The head of the 2 ← 0 band of ⁷²Ge³¹P

For the ²Σ⁺ state of ⁷²Ge³¹P, with electron spin ignored, let ρ = r/(2.067 Å) > 0 be the scaled bond length and z = 1 − 1/ρ. At rotational quantum number J, in cm⁻¹,

H_J = 0.1822(−d²/dρ² + J(J + 1)/ρ²) + V, V = 384200z² − 443000z³ − 702000z⁴ − 195000z⁵ + 27000000z⁶.

The constant B = 0.1822 belongs to the reduced mass 21.65 u. V was fitted to CCSD(T)/def2-TZVPP energies from 1.86 to 2.34 Å (rms error 2 cm⁻¹ about its unrounded minimum) and made to keep a single well outside that range; the rounded numbers define H_J.

Its eigenvalues are E(v, J), v = 0, 1, …. The R branch has lines R(J) = E(2, J + 1) − E(0, J). Find a J at which they stop rising and turn back, and prove it. All claims are about this model, not about experiment.

Bounds, including derived ones, are rounded outwards (lower ones down, upper ones up). Widths come from the rounded bounds, not all of which are printed.

An uncertified grid solution has rotational constants B₀ = 0.181793 and B₂ = 0.180153. With m = J + 1 the lines are then near 1045.84 + 0.361946m − 0.00164m², highest at J ≈ 109.3. The centrifugal term −4Dm³, with D = 0.1822²/384200 = 8.64×10⁻⁸, moves this to 105.7, and the grid's own lines peak at J = 104. A proof needs opposite signs for

R(104) − R(103) = E(2, 105) − E(2, 104) − E(0, 104) + E(0, 103),
R(105) − R(104) = E(2, 106) − E(2, 105) − E(0, 105) + E(0, 104).

Upper bounds alone decide neither. Sharp lower bounds up to v = 2 need a rough one on v = 3. Sturm's theorem gives V ≥ 308000z² on z < 1. This Kratzer potential has the exact levels 308000·(1 − g/n²), with g = 308000/0.1822 = 1690450.05 and n = v + ½ + √(g + (J + ½)²). Hence E(3, 103) ≥ 3575.4 (n = 1307.786128), E(3, 104) ≥ 3612.6 (n = 1307.865863), E(3, 105) ≥ 3650 (n = 1307.946360) and E(3, 106) ≥ 3687.8 (n = 1308.027618).

At J = 105, the 3 functions ρ^(1433.3 + k) exp(−1420ρ), k = 0, 1, 2, have Ritz values θ = 2276.625, 2792.532, 3304.381, rounded up. The residuals (H − θᵢ)φᵢ of the Ritz vectors have the Gram matrix

G ≈ [50.882, −5.3907, −3.9136; −5.3907, 206.42, −21.128; −3.9136, −21.128, 503.24].

The distances to 3650 are d = 1373.4, 857.47, 345.62. Lehmann's lower bounds are the eigenvalues of the matrix form of Temple's formula,

θᵢδᵢⱼ − Gᵢⱼ/√(dᵢdⱼ) ≈ [2276.587, 0.005, 0.006; 0.005, 2792.291, 0.039; 0.006, 0.039, 3302.925],

namely E(0, 105) ≥ 2276.587, E(1, 105) ≥ 2792.290 and E(2, 105) ≥ 3302.924.

The table's first two rows take their upper bounds from ρ^1433.3 to ρ^1435.3, times exp(−1420ρ), and each later row adds one power at either end. Widths of enclosures are relative to 2B = 0.3644, the spacing of lines near the band's origin. Bounds that are not printed are kept to 7 decimals. Lehmann's times leave out optimizing the Kratzer potential and the exponents.

lower bounds | width of E(0, 105) | width of E(2, 105) | R(104) − R(103) | R(105) − R(104) | time
Kratzer | 7550% | 33000% | [−148, 148] | [−148, 148] | 300 ms
Lehmann, 3 functions | 10% | 400% | [−1.6, 1.6] | [−1.5, 1.6] | 20 ms
Lehmann, 5 functions | 0.0033% | 397% | [−1.5, 1.5] | [−1.5, 1.5] | 20 ms
Lehmann, 7 functions | 2.7×10⁻⁵% | 0.31% | [0.0019, 0.0043] | [−0.0018, 0.0006] | 30 ms
Lehmann, 9 functions | 2.7×10⁻⁵% | 0.013% | [0.003024, 0.003118] | [−0.00062, −0.00051] | 40 ms
Lehmann, 11 functions | 2.7×10⁻⁵% | 0.00011% | [0.0030725, 0.0030735] | [−0.0005625, −0.0005615] | 40 ms

Both signs are first decided with 9 functions. The last row gives

J | E(0, J) | E(2, J + 1) | R(J)
103 | [2201.3949799, 2201.3949800] | [3266.6218731, 3266.6218735] | [1065.2268931, 1065.2268936]
104 | [2238.8173780, 2238.8173781] | [3304.0473442, 3304.0473446] | [1065.2299661, 1065.2299666]
105 | [2276.5919736, 2276.5919737] | [3341.8213778, 3341.8213782] | [1065.2294041, 1065.2294046]

So the R branch of ⁷²Ge³¹P turns back at J = 104, about 19.4 cm⁻¹ above the band's origin. The rigid estimate 109.3 is 5 lines too late, and the corrected one, 105.7, is 2 lines too late.

Gaps and ratios use the printed bounds unless stated. Intermediate decimals and uncertified values are each rounded from full precision.